Bound states of a waveguide link with two leads

· · · A · · ·
B C D E F G H
↓ · I J · · ↓

A to J are unit squares. Each arrow continues its row or column to infinity. With hard walls, bound the eigenvalues λₙ of −∇² below the continuum.

Bounds are rounded outwards (lower ones down, upper ones up). Gaps and binding energies come from the printed numbers.

The leads are 1 wide, so the continuum's edge is π² = 9.869604. Hersch's method gives each shared border its own number p, and adds p∫ψ² over that border to the energy on one side and −p∫ψ² on the other, which changes nothing in total. Each piece then separates into intervals with these Robin coefficients at their ends (∞ at walls), and λ₁ is at least the lowest piece's level. The table gives each interval's two coefficients and its ground state, with rounded constants and coordinates measured within the piece, and adds up the exact levels, each rounded down.

piece | x ends: ground state | y ends: ground state | level ≥
A | (∞, ∞): sin(πx) | (−2.4, ∞): sinh(2.36(1−y)) | 9.86 − 5.56 = 4.30
B | (∞, −1.5): sinh(1.29x) | (2.45, ∞): sin(2.37(1−y)) | −1.66 + 5.62 = 3.96
C | (1.5, −2.4): cosh(2.41x + 0.73) | (∞, ∞): sin(πy) | −5.81 + 9.86 = 4.05
D | (2.4, −0.5): sin(0.651x + 0.26) | (0.5, ∞): sin(1.84(1−y)) | 0.42 + 3.37 = 3.79
E | (0.5, 2.4): sin(1.39(1−x) + 0.53) | (0.5, 2.4): sin(1.39(1−y) + 0.53) | 1.93 + 1.93 = 3.86
F | (−2.4, 2.4): exp(−2.4x) | (∞, ∞): sin(πy) | −5.76 + 9.86 = 4.10
G | (−2.4, 1.5): cosh(2.41(1−x) + 0.73) | (∞, ∞): sin(πy) | −5.81 + 9.86 = 4.05
H | (−1.5, ∞): sinh(1.29(1−x)) | (2.45, ∞): sin(2.37(1−y)) | −1.66 + 5.62 = 3.96
I | (∞, 0): sin(πx/2) | (∞, −0.5): sin(1.17y) | 2.46 + 1.35 = 3.81
J | (0, ∞): cos(πx/2) | (∞, −0.5): sin(1.17y) | 2.46 + 1.35 = 3.81

The leads at B and H, with p = −2.45, have π² − 2.45² ≥ 3.86. So λ₁ ≥ 3.79.

Cutting off a lead 1.5 widths down with a Robin wall of coefficient κ leaves a tail that costs at least its threshold minus κ². So λₙ is at least the smaller of that and the cut region's n-th level, which finite elements bound by Lehmann–Goerisch. The same functions, with tails that decay at the rate κ, give upper bounds. Binding is the edge minus the upper bound.

n | κ | lower | upper | binding/edge | gap/binding
1 | 2.387 | 4.17038 | 4.17041 | 57.7% | 0.00053%
2 | 1.214 | 8.39493 | 8.39538 | 14.9% | 0.031%
3 | 0.832 | 9.17695 | 9.17717 | 7.02% | 0.032%
4 | 0.784 | 9.25442 | 9.25466 | 6.23% | 0.039%

Neumann cuts at the arrows' tails leave level 5 at or above 10.52, so exactly four levels lie below the edge. The maps give the trial probabilities in percent (uncertified), with the sign of ψ, or ± where both signs matter.

n = 1, with under 1% in the leads:
 ·  ·  ·  1  ·  ·  ·
<1  1 25 35  1 <1 <1
 ·  · 18 19  ·  ·  ·

n = 2, with 1% in the leads:
  ·   ·   ·  +7   ·   ·   ·
 −2  −6 −15 +36 +13  +2  +1
  ·   · −15  ±2   ·   ·   ·

n = 3, with 28% in the leads:
  ·   ·   ·  <1   ·   ·   ·
+20 +10  +1  <1  +2 +12 +25
  ·   ·  −1  −1   ·   ·   ·

n = 4, with 29% in the leads:
  ·   ·   ·  +1   ·   ·   ·
+22  +8  ±1  +4  ±1  −8 −21
  ·   ·  −3  −2   ·   ·   ·